Proving the ground-state spin of an eight-site piece of the triangular lattice as the repulsion varies

The sites, with one orbital each, lie on a triangular grid:

 1   2   3
   4   5   6   7
         8

The 12 nearest-neighbour bonds are 1–2–3, 4–5–6–7, 1–4, 2–4, 2–5, 3–5, 3–6, 5–8 and 6–8. The Hamiltonian is H = −t Σ hᵢⱼ + U Σ nᵢ↑nᵢ↓, where hᵢⱼ = Σσ (c†ᵢσ cⱼσ + h.c.) hops along a bond. Here t = 1, so energies are in units of t.

E(S) is the finite model's lowest energy with six electrons and total spin S. Which spin is lowest at each point of 0 ≤ U ≤ 1.5?

Lower bounds are rounded down, intervals where the spin is proved are rounded inwards, and those that contain a crossing outwards. Percentages come from the printed intervals.

The one-electron levels are −3.432, −1.735, −0.304, −0.192, 0.669, 1.201, 1.856 and 1.936, so six free electrons close a shell below a gap of 0.112. Values on a grid prove nothing in between, but each E is a minimum of functions linear in U, and so is concave. It therefore lies above the chord through any two lower bounds, between their points, and below the straight line ⟨H(U)⟩ of any one trial state, whose slope is that state's number of doubly occupied sites. The lower bounds below come from verified Cholesky factorizations (the numbers of multiplets are 1176 for S = 0 and 1512 for S = 1; 4.5 s in all), and the lines from the lowest state at each point, rounded upwards.

U | E(0) ≥ | line above E(0) | E(1) ≥ | line above E(1) | other spins ≥
0 | −10.9410 | −10.9409 + 1.266U | −10.8290 | −10.8289 + 0.9206U | −8.4246
0.45 | −10.4310 | −10.8733 + 0.983U | −10.4314 | −10.8125 + 0.8472U | −8.1827
0.5 | −10.3825 | −10.8607 + 0.9567U | −10.3892 | −10.8087 + 0.8392U | −8.1568
0.9 | −10.0290 | −10.7733 + 0.8272U | −10.0662 | −10.7651 + 0.7767U | −7.9577
1.5 | −9.5700 | −10.633 + 0.7088U | −9.6269 | −10.6597 + 0.6886U | −7.6835

The lines above E(1) from U = 0.9 and 1.5 meet at U ≈ 1.1964, at a height of −9.8359. The nearest rival chord, under E(0), is at −9.8023 there and clears both ends too, so S = 1 on that whole interval. The points were chosen one at a time, each near the middle of a long stretch that was still open. Using every interval's chords and the lines from its two ends, they decide this much:

point added | proved | share of the range left open
0 and 1.5 | S = 0 on (0, 0.24); S = 1 on (1.25, 1.5) | 67%
0.5 | S = 0 on (0, 0.41); S = 1 on (0.48, 0.74) and (1.05, 1.5) | 25%
0.9 | S = 0 on (0, 0.41); S = 1 on (0.48, 1.5) | 4.7%
0.45 | S = 0 on (0, 0.4454); S = 1 on (0.4491, 1.5) | 0.25%

The singlet and the triplet cross somewhere in 0.4454 ≤ U ≤ 0.4491. At U = 0.45 their lines' slopes are 0.983 and 0.8472, so raising U favours the triplet.